Quantum Max Cut on a graph with 6 vertices and 8 edges, with weights

On 6 qubits, hᵢⱼ = (1 − SWAPᵢⱼ)/2 projects on a singlet. Bound the top eigenvalue λ of Σ w hᵢⱼ over the 8 edges:
w = 3 on 1–2, 5–6
w = 2 on 2–3, 2–4, 2–5, 3–5, 4–5
w = 1 on 3–4

Bounds are rounded outwards (lower ones down, upper ones up). Percentages come from the printed bounds, and the share of λ that the matching achieves is rounded down.

Any state's score bounds λ from below. A maximum cut, {1,3,4,6} | {2,5}, misses 2–5, 3–4, and scores 14/2 as a product state. Singlets on the matching 1–2, 3–4, 5–6 leave 1/4 on the other edges, and score 7 + 10/4 = 9.5.

From above, a star of d edges has Σh ≤ (d+1)/2, so the positive parts of 2⟨h⟩ − 1 form a fractional matching. Its dual, yᵢ + yⱼ ≥ w with y = 3 on {2,5} and 1 on {4} (0 elsewhere), gives λ ≤ (17 + 7)/2 = 12.

Squares of Hermitian operators are nonnegative, and expand by h² = h and {hᵢⱼ, hᵢₖ} = (hᵢⱼ + hᵢₖ − hⱼₖ)/2. Images are under the 4 symmetries generated by (3 4) and (1 6)(2 5).
  (3 − 2h₁₂ − (h₂₃ + h₂₄))² = 9 − 6h₁₂ − 3.5(h₂₃ + h₂₄) − (h₁₃ + h₁₄) − 0.5h₃₄, weight 12, 2 images
  (10 − 7h₁₂ − 3(h₂₃ + h₂₄) − 2h₂₅)² = 100 − 63h₁₂ − 33(h₂₃ + h₂₄) − 23h₂₅ − 10.5(h₁₃ + h₁₄) − 7h₁₅ − 4.5h₃₄ − 3(h₃₅ + h₄₅), weight 12, 2 images
  (3 − 2(h₂₃ + h₂₄ + h₃₄))² = 9 − 6(h₂₃ + h₂₄ + h₃₄), weight 13, 2 images
The weighted sum is ≥ 0, with constant 2×12×9 + 2×12×100 + 2×13×9 = 2850. Dropping non-edges, each coefficient of −h should reach 276w:
  1–2, 5–6: 12×6 + 12×63 = 828
  2–3, 2–4, 3–5, 4–5: 12×3.5 + 12×33 + 12×3 + 13×6 = 552
  2–5: 2×12×23 = 552
  3–4: 2×12×0.5 + 2×12×4.5 + 2×13×6 = 276
So λ ≤ 2850/276 < 10.3261.

Diagonalization certifies 9.70072 ≤ λ ≤ 9.70073. Measured from the lower end, the stars are 24% off and these squares 6.4%. At level k of a hierarchy, a semidefinite program finds the best sum of squares of degree-k polynomials in Paulis or swaps:
  Pauli level 1 (7 moments): λ ≤ 12.5001, 29% off
  swap level 1 (24 moments): λ ≤ 9.7307, 0.31% off
  Pauli level 2 (24 moments): λ ≤ 9.7252, 0.25% off
  swap level 2 (31 moments, 0.1 s): λ ≤ 9.70073, <0.001% off

Uncertified ⟨h⟩ at swap level 1 (in brackets, the top eigenstate), for one edge of each symmetry class: 0.86 (0.85) on 1–2, 0.49 (0.52) on 2–3, 0.23 (0.20) on 2–5, 0.14 (0.00) on 3–4.

Total spin 3 scores 0. For each lower total spin S, the top eigenvalue, and its bound from swap level 1 with ⟨hS²⟩ = S(S+1)⟨h⟩ imposed:
  S = 2, irrep [5,1], dimension 6 − 1 = 5: 6; bound 6.001
  S = 1, irrep [4,2], dimension 15 − 6 = 9: x/2 ≈ 9.701, where x⁴ − 46x³ + 736x² − 4824x + 10800 = 0; bound 9.719
  S = 0, irrep [3,3], dimension 20 − 15 = 5: x/2 ≈ 9.646, where x² − 28x + 168 = 0; bound 9.646
Only S = 1 has a bound reaching λ.

By the printed squares alone, the matching achieves 9.5/10.3261 ≥ 91.9% of λ.